Casimir bounds for Ni₆ as a ring of 6 with second-neighbour bonds

All 6 sites are Ni²⁺ (s = 1). H = Σ J Sᵢ·Sⱼ over 12 bonds (model values, cm⁻¹):
J = 20 on 1–3, 1–5, 2–4, 2–6, 3–5, 4–6
J = −8 on 1–2, 1–6, 2–3, 3–4, 4–5, 5–6
Bound E₀, the lowest of its 729 energies, by splitting H into solvable pieces.

Bounds are rounded outwards (lower ones down, upper ones up). Gaps, the slack and its shares come from the printed numbers.

If H is a sum of pieces, E₀ is at least the sum of their lowest eigenvalues. S(A) sums the spins on the sites A, so S(A)² = Σ s(s+1) + 2Σ Sᵢ·Sⱼ. Two such spins of sizes a and b, coupled to c (written a ⊗ b → c), have S(A)·S(B) = [c(c+1) − a(a+1) − b(b+1)]/2. Images are under the 12 symmetries generated by (2 6)(3 5) and (1 2 3 4 5 6).

Minimizing each bond, E₀ ≥ −6×8×1×1 − 6×20×1×(1 + 1) = −288. That would need S₁·S(3,5) = −2×2 = −4, below its minimum −3.

A star is a site with some of its neighbours. A linear program shares the couplings among stars:
  10 S₁·S(3,5) ≥ −10×1×(2 + 1) = −30; likewise S₂·S(4,6), S₃·S(1,5), S₄·S(2,6), S₅·S(1,3) and S₆·S(2,4)
  −8 S₁·S₂ ≥ −8×1×1 = −8; likewise S₁·S₆, S₂·S₃, S₃·S₄, S₄·S₅ and S₅·S₆
Pairs in several pieces get their full J: 2×10 = 20 on 1–3 (and pairs equivalent by symmetry). So E₀ ≥ −6×30 − 6×8 = −228. No weights do better: ⟨Sᵢ·Sⱼ⟩ = 1 on 1–2, 1–6, 2–3, 3–4, 4–5, 5–6; −1.5 on 1–3, 1–5, 2–4, 2–6, 3–5, 4–6 obeys all such inequalities at this energy. But it makes S(1,3,5)² = 6 + 2×(−3×1.5) = −3, below its minimum 0.

Adding triangles:
  10 S(1,3,5)² ≥ 0; likewise S(2,4,6)²
  −8 S₁·S₂ ≥ −8×1×1 = −8; likewise S₁·S₆, S₂·S₃, S₃·S₄, S₄·S₅ and S₅·S₆
Subtract the squares' s(s+1) terms, 60×2 = 120. So E₀ ≥ −6×8 − 120 = −168. Bicliques such as S(1,4)·S(2,3,5,6) gain nothing.

S(A)², S(B)² and S(A)·S(B) commute, so mixed pieces are solvable too, bonded or not:
  −4 S₁·S(2,6) + 2 S(2,6)² is least at 1 ⊗ 1 → 2: −4×1 + 2×2 = 0 [6 images]
  6 S₁·S(3,5) + 2 S(3,5)² is least at 1 ⊗ 1 → 0: 6×(−2) + 2×2 = −8 [6 images]
Pairs in several pieces get their full J: −2×4 = −8 on 1–2; 2×6 + 2×4 = 20 on 1–3 (and pairs equivalent by symmetry). Subtract the squares' s(s+1) terms, 48×2 = 96. So E₀ ≥ −6×8 − 96 = −144.

Any state's mean energy bounds E₀ from above. A collinear state with 2, 3 down frustrates 1–2, 1–5, 3–4, 4–6 and gives −4×20 − 4×8 + 2×8 + 2×20 = −56. In a coupled state Sᵢ acts as gᵢS(A) (projection theorem), with g = 1 at first. Joining A to B adds the energy K times the product S(A)·S(B), where K = Σ J gᵢgⱼ over the bonds between them:
  S₃ with S₅, 1 ⊗ 1 → 1: product (2 − 2 − 2)/2 = −1, K = 20, energy −20; g scales by 1/2 and 1/2.
  S₂ with S₆, 1 ⊗ 1 → 1: product (2 − 2 − 2)/2 = −1, K = 20, energy −20; g scales by 1/2 and 1/2.
  S(2,6) with S₄, 1 ⊗ 1 → 0: product (0 − 2 − 2)/2 = −2, K = 2×20×(1/2) = 20, energy −40.
  S₁ with S(3,5), 1 ⊗ 1 → 0: product (0 − 2 − 2)/2 = −2, K = 2×20×(1/2) = 20, energy −40.
So E₀ ≤ −2×20 − 2×40 = −120, with S = 0.

method | certified E₀ | relative gap to −127.84
12 bonds | ≥ −288.00 | 125%
+ 66 stars | ≥ −228.00 | 78%
+ 8 triangles | ≥ −168.00 | 31%
+ 30 bicliques | ≥ −168.00 | 31%
12 pieces as above | ≥ −144.00 | 13%
SDP, ⟨O†O⟩ ≥ 0 for O linear in the spins (3 moments, <0.1 s) | ≥ −168.01 | 31%
SDP, O quadratic (20 moments, <0.1 s) | ≥ −132.19 | 3.4%
collinear | ≤ −56.00 | 56%
coupled | ≤ −120.00 | 6.1%
diagonalization (blocks ≤ 40, <0.1 s) | −127.85 to −127.84 | 0

Uncertified ⟨Sᵢ·Sⱼ⟩, averaged over images, in the ground state (coupled state in brackets): 0.295 (0.000) on 1–2, −0.948 (−1.000) on 1–3. The last split's slack, −127.84 + 144 = 16.16, divides among its pieces by how far their means in that state (from unrounded correlations) exceed their minima:
piece | mean | minimum | share with images
−4 S₁·S(2,6) + 2 S(2,6)² | 1.85 | 0 | 69%
6 S₁·S(3,5) + 2 S(3,5)² | −7.16 | −8 | 31%

Diagonalization finds S = 0 for the ground state. It puts other total spins, led by 1, above −114.56, so at least 13.28 cm⁻¹ higher.